Energy bounds for the spin-½ XXZ chain with bonds from the substitution A → AAAB, B → AA

An infinite chain has spins Sₙ of length ½ (ħ = 1). A bond of type A adds SˣₙSˣₙ₊₁ + SʸₙSʸₙ₊₁ + 0.5 SᶻₙSᶻₙ₊₁ to H, and one of type B adds 0.75 (SˣₙSˣₙ₊₁ + SʸₙSʸₙ₊₁) + 0.375 SᶻₙSᶻₙ₊₁. The letters are those of the infinite word that A → AAAB, B → AA generates. Bound the ground-state energy per site, e.

Bounds are rounded outwards (lower ones down, upper ones up). Gaps come from the printed bounds.

The word begins AAABAAABAAABAAAAABAAABAA. The letter counts transform by [[3, 2], [1, 0]], with leading eigenvalue (3 + √17)/2, so A and B have frequencies (−1 + √17)/4 and (5 − √17)/4. Counting longer words in the substituted ones gives theirs likewise. Share each term equally among the windows of three spins that hold it. H is the sum of the windows' operators, so e is at least the mean of their lowest levels.

bonds | frequency | operator | lowest level
AA | (−3 + √17)/2 | 0.5 (Sˣ₁Sˣ₂ + Sʸ₁Sʸ₂) + 0.25 Sᶻ₁Sᶻ₂ + 0.5 (Sˣ₂Sˣ₃ + Sʸ₂Sʸ₃) + 0.25 Sᶻ₂Sᶻ₃ | −(1 + √33)/16 ≈ −0.4215
AB | (5 − √17)/4 | 0.5 (Sˣ₁Sˣ₂ + Sʸ₁Sʸ₂) + 0.25 Sᶻ₁Sᶻ₂ + 0.375 (Sˣ₂Sˣ₃ + Sʸ₂Sʸ₃) + 0.1875 Sᶻ₂Sᶻ₃ | −0.3740
BA | (5 − √17)/4 | 0.375 (Sˣ₁Sˣ₂ + Sʸ₁Sʸ₂) + 0.1875 Sᶻ₁Sᶻ₂ + 0.5 (Sˣ₂Sˣ₃ + Sʸ₂Sʸ₃) + 0.25 Sᶻ₂Sᶻ₃ | −0.3740

So e ≥ −0.4007.

On five spins equal shares give −0.3864. Shares may depend on the word, if they still add up along the chain. These optimized and rounded ones do better:

bonds | frequency | operator | lowest level
AAAA | −4 + √17 | 0.2 (Sˣ₁Sˣ₂ + Sʸ₁Sʸ₂) + 0.1 Sᶻ₁Sᶻ₂ + 0.3 (Sˣ₂Sˣ₃ + Sʸ₂Sʸ₃) + 0.2 Sᶻ₂Sᶻ₃ + 0.3 (Sˣ₃Sˣ₄ + Sʸ₃Sʸ₄) + 0.1 Sᶻ₃Sᶻ₄ + 0.2 (Sˣ₄Sˣ₅ + Sʸ₄Sʸ₅) + 0.1 Sᶻ₄Sᶻ₅ | −0.3974
AAAB | (5 − √17)/4 | 0.2 (Sˣ₁Sˣ₂ + Sʸ₁Sʸ₂) + 0.1 Sᶻ₁Sᶻ₂ + 0.4 (Sˣ₂Sˣ₃ + Sʸ₂Sʸ₃) + 0.2 Sᶻ₂Sᶻ₃ + 0.4 (Sˣ₃Sˣ₄ + Sʸ₃Sʸ₄) + 0.2 Sᶻ₃Sᶻ₄ + 0.15 (Sˣ₄Sˣ₅ + Sʸ₄Sʸ₅) + 0.075 Sᶻ₄Sᶻ₅ | −0.4558
AABA | (5 − √17)/4 | 0.1 (Sˣ₁Sˣ₂ + Sʸ₁Sʸ₂) + 0.1 Sᶻ₁Sᶻ₂ + 0.3 (Sˣ₂Sˣ₃ + Sʸ₂Sʸ₃) + 0.1 Sᶻ₂Sᶻ₃ + 0.2 (Sˣ₃Sˣ₄ + Sʸ₃Sʸ₄) + 0.1 Sᶻ₃Sᶻ₄ + 0.1 (Sˣ₄Sˣ₅ + Sʸ₄Sʸ₅) + 0.1 Sᶻ₄Sᶻ₅ | −0.2871
ABAA | (5 − √17)/4 | 0.1 (Sˣ₁Sˣ₂ + Sʸ₁Sʸ₂) + 0.1 Sᶻ₁Sᶻ₂ + 0.2 (Sˣ₂Sˣ₃ + Sʸ₂Sʸ₃) + 0.1 Sᶻ₂Sᶻ₃ + 0.3 (Sˣ₃Sˣ₄ + Sʸ₃Sʸ₄) + 0.1 Sᶻ₃Sᶻ₄ + 0.1 (Sˣ₄Sˣ₅ + Sʸ₄Sʸ₅) + 0.1 Sᶻ₄Sᶻ₅ | −0.2871
BAAA | (5 − √17)/4 | 0.2 (Sˣ₁Sˣ₂ + Sʸ₁Sʸ₂) + 0.1 Sᶻ₁Sᶻ₂ + 0.4 (Sˣ₂Sˣ₃ + Sʸ₂Sʸ₃) + 0.2 Sᶻ₂Sᶻ₃ + 0.4 (Sˣ₃Sˣ₄ + Sʸ₃Sʸ₄) + 0.1 Sᶻ₃Sᶻ₄ + 0.2 (Sˣ₄Sˣ₅ + Sʸ₄Sʸ₅) + 0.1 Sᶻ₄Sᶻ₅ | −0.4613

So e ≥ −0.3759.

From above, cut the chain into blocks in symmetrized ground states, so that cut bonds average to zero. For example, open blocks have ground energies −0.625 for A, −0.469 for B, −1.356 for AAA, −1.216 for AAB and −1.308 for ABA. Optimized cuts give e ≤ −0.312 for blocks of up to 2 spins, −0.335 for 4, −0.343 for 6, −0.348 for 8, −0.350 for 10, −0.351 for 12 and −0.353 for 14. With up to six, the main blocks are AAA (42% of the spins), AAAAA (37%) and AAABA (10%). After 5 substitutions A and B become blocks of 634 and 356 spins that tile the chain with the frequencies of A and B. On them, matrix-product states of bond dimension 16 have energies of at most −227.882 and −127.871, so the mean energy over the mean length gives e ≤ −0.3594.

In the optimized lower bounds below, each window may pass to the next any operator on their common spins, which can beat the shares printed above. A gap is the distance to −0.3594, as a fraction of |e| ≈ 0.3594.

spins | words | equal shares | gap | optimized | gap | time
3 | 3 | −0.4007 | 11% | −0.4007 | 11% | 0.1 s
4 | 4 | −0.429 | 19% | −0.400 | 11% | 0.2 s
5 | 5 | −0.3864 | 7.5% | −0.375 | 4.3% | 0.4 s
6 | 7 | −0.398 | 11% | −0.375 | 4.3% | 1 s
7 | 8 | −0.380 | 5.7% | −0.3670 | 2.1% | 10 s

Hence −0.3670 ≤ e ≤ −0.3594. The lower bound comes from the optimized windows of seven spins in this table, by a separate certificate that is not printed.